Two-sided bounds on the ionization energies of barrelene

Barrelene, C₈H₈, has the SMILES C1=CC2C=CC1C=C2, whose order numbers its heavy atoms. The conformer taken has these (x, y, z) in Å and their images under x → −x and y → −y: C1 (1.23, 0.67, −0.71), C3 (0, −1.27, 0), C7 (0, 0.67, 1.42), H on C1 (1.99, 1.30, −1.15), H on C3 (0, −2.36, 0), H on C7 (0, 1.30, 2.30). Ĥ is the Coulomb Hamiltonian of 10 electrons (46 more are frozen) in 8 orbitals: 3a₂² 8b₂² 11a₁² 5b₁² 6b₁² of Hartree–Fock (RHF) in 6-31G, and the span of their 3 most occupied MP2 natural virtuals. Its rounded integrals define a finite-basis problem, not the continuum one. Energies are in eV, with totals counted from E(RHF) = −307.392 Eh. The Fock levels are 3a₂ −12.42, 8b₂ −12.42, 11a₁ −9.87, 5b₁ −9.87, 6b₁ −8.02, 9b₂ 6.20, 4a₂ 6.20 and 5a₂ 8.42. Percentages are uncertified weights of vectors in excitations i → a of the RHF determinant (only the largest are listed).

ψ is the lowest of 318 ¹A₁ states (in C₂v). Bound the vertical ionization energies I₁ ≤ I₂ ≤ …, counted within each symmetry, to ²B₁, ²A₁ and ²B₂ states of C₈H₈⁺ in the same orbitals, with trial spaces of up to n + 1 holes and n particles (1h, 2h1p, …) and sharp floors under higher levels. Bounds are rounded outwards. Widths are taken from the printed bounds; other table entries, intermediate steps and diagnostics use unrounded values.

As exceptions, the intervals for I + ε and comparisons between bounds come from the printed numbers. In the tables, the Ritz value θ₁ is an upper bound, and so is rounded up.

A converged Temple bound fixes ψ's energy at −2.1743. Counted from there, Ritz values θ_j are upper bounds on I_j. Let W be the Gram matrix of their residuals, with W₁₁ = σ₁². Let β_m be level m + 1, rounded down after an untimed diagonalization and proved by a Cholesky factorization, so that I_(m+1) ≥ β_m. If θ_m < β_m, the eigenvalues of the m×m matrix θ_j δ_jk − W_jk/√((β_m − θ_j)(β_m − θ_k)) are lower bounds on I₁ to I_m (Lehmann; Temple for m = 1).

²B₁ has 588 states, beginning with 92% 6b₁ hole, 89% 5b₁ hole, 26% 3a₂ 11a₁ → 9b₂ and 28% 3a₂ 6b₁ → 4a₂, and β₁ = 10.25, β₂ = 17.27 and β₃ = 17.59. The bare 6b₁ hole has θ = 8.021 + 2.174, and 8.5% of its variance is from 2h1p terms; its largest part is 14% 5b₁ 6b₁² → 4a₂ 5a₂. At 3h2p, θ₁ = 8.771, θ₂ = 10.359, W₁₁ = 2.317, W₂₂ = 3.081 and |W₁₂| = 0.0003739. Temple gives I₁ ≥ 8.771 − 2.317/(10.25 − 8.771) ≈ 7.20. For m = 2 the diagonal is 8.771 − 2.317/8.499 = 8.50 and 10.359 − 3.081/6.911 = 9.91, and the coupling 0.0003739/√(8.499×6.911) = 4.88×10⁻⁵, so I₁ ≥ 8.49 and I₂ ≥ 9.91.
space | size | ms | θ₁ | σ₁ | I₁ ≥ (m = 1) | I₁ ≥ (m = 2) | I₁ ≥ (m = 3) | I₂ without β₁
1h | 2 | 0.6 | 10.20 | 5.25 | −495 | 6.18 | – | [6.29, 12.05]
2h1p | 20 | 0.6 | 10.01 | 5.05 | −94.60 | 6.49 | – | [6.76, 11.80]
3h2p | 117 | 1 | 8.78 | 1.52 | 7.20 | 8.49 | – | [9.91, 10.36]
4h3p | 314 | 4 | 8.74 | 1.24 | 7.72 | 8.56 | 8.56 | [10.04, 10.32]
5h4p | 509 | 10 | 8.6972 | 0.205 | 8.6699 | 8.6922 | 8.6924 | [10.2492, 10.2590]
6h5p | 578 | 15 | 8.6962 | 0.0293 | 8.6956 | 8.6960 | 8.6960 | [10.2571, 10.2574]
At 1h, m = 2 is 130 times as tight as Temple.

²A₁ has 582 states, beginning with 89% 11a₁ hole, 30% 8b₂ 6b₁ → 4a₂, 26% 8b₂ 5b₁ → 4a₂ and 32% 8b₂ 11a₁ → 9b₂, and β₁ = 17.08, β₂ = 17.27 and β₃ = 17.93. The bare 11a₁ hole has θ = 9.868 + 2.174, and 8.9% of its variance is from 2h1p terms; its largest part is 25% 11a₁ 5b₁ 6b₁ → 4a₂ 5a₂. At 2h1p, Temple gives I₁ ≥ 11.791 − 5.248²/(17.08 − 11.791) ≈ 6.58.
space | size | ms | θ₁ | σ₁ | I₁ ≥ (m = 1) | I₁ ≥ (m = 2) | I₁ ≥ (m = 3)
1h | 1 | 0.4 | 12.05 | 5.53 | 5.96 | – | –
2h1p | 19 | 0.7 | 11.80 | 5.25 | 6.58 | – | –
3h2p | 114 | 1 | 10.37 | 1.76 | 9.90 | – | –
4h3p | 311 | 4 | 10.32 | 1.40 | 10.02 | 4.88 | 10.05
5h4p | 503 | 12 | 10.2604 | 0.261 | 10.2503 | 7.6214 | 10.2513
6h5p | 572 | 14 | 10.2588 | 0.0424 | 10.2584 | 10.2584 | 10.2585
At 5h4p, m = 2 is 260 times looser than Temple.

²B₂ has 588 states, beginning with 86% 8b₂ hole, 59% 6b₁² → 9b₂, 24% 5b₁ 6b₁ → 9b₂ and 25% 11a₁ 5b₁ → 4a₂, and β₁ = 13.84, β₂ = 15.24 and β₃ = 15.49. The bare 8b₂ hole has θ = 12.415 + 2.174, and 4.0% of its variance is from 2h1p terms; its largest part is 19% 8b₂ 5b₁ 6b₁ → 4a₂ 5a₂. At 3h2p, Temple gives I₁ ≥ 12.415 − 2.369²/(13.84 − 12.415) ≈ 8.47.
space | size | ms | θ₁ | σ₁ | I₁ ≥ (m = 1) | I₁ ≥ (m = 2) | I₁ ≥ (m = 3)
1h | 1 | 0.5 | 14.59 | 6.44 | – | – | –
2h1p | 20 | 0.7 | 14.30 | 5.81 | – | −38.89 | –
3h2p | 119 | 1 | 12.42 | 2.37 | 8.47 | 1.36 | –
4h3p | 326 | 4 | 12.38 | 2.17 | 9.14 | 10.70 | 10.84
5h4p | 506 | 11 | 12.237 | 0.430 | 12.121 | 12.175 | 12.180
6h5p | 578 | 16 | 12.237 | 0.394 | 12.139 | 12.184 | 12.188
At 4h3p, m = 3 is 2.1 times as tight as Temple. At 3h2p, m = 2 is 2.8 times looser than Temple.

The best bounds, including those from β, compare with Koopmans' theorem (ε is the Fock level, as rounded) as follows, for the distinct tabulated levels enclosed to within 2 eV:
state | largest part | I | width/I | Koopmans' −ε | I + ε
1 ²B₁ | 92% 6b₁ hole | [8.6960, 8.6962] | 0.0023% | 8.02 | [0.6760, 0.6762]
2 ²B₁ | 89% 5b₁ hole | [10.2571, 10.2574] | 0.0029% | 9.87 | [0.3871, 0.3874]
1 ²A₁ | 89% 11a₁ hole | [10.2585, 10.2588] | 0.0029% | 9.87 | [0.3885, 0.3888]
1 ²B₂ | 86% 8b₂ hole | [12.188, 12.237] | 0.40% | 12.42 | [−0.232, −0.183]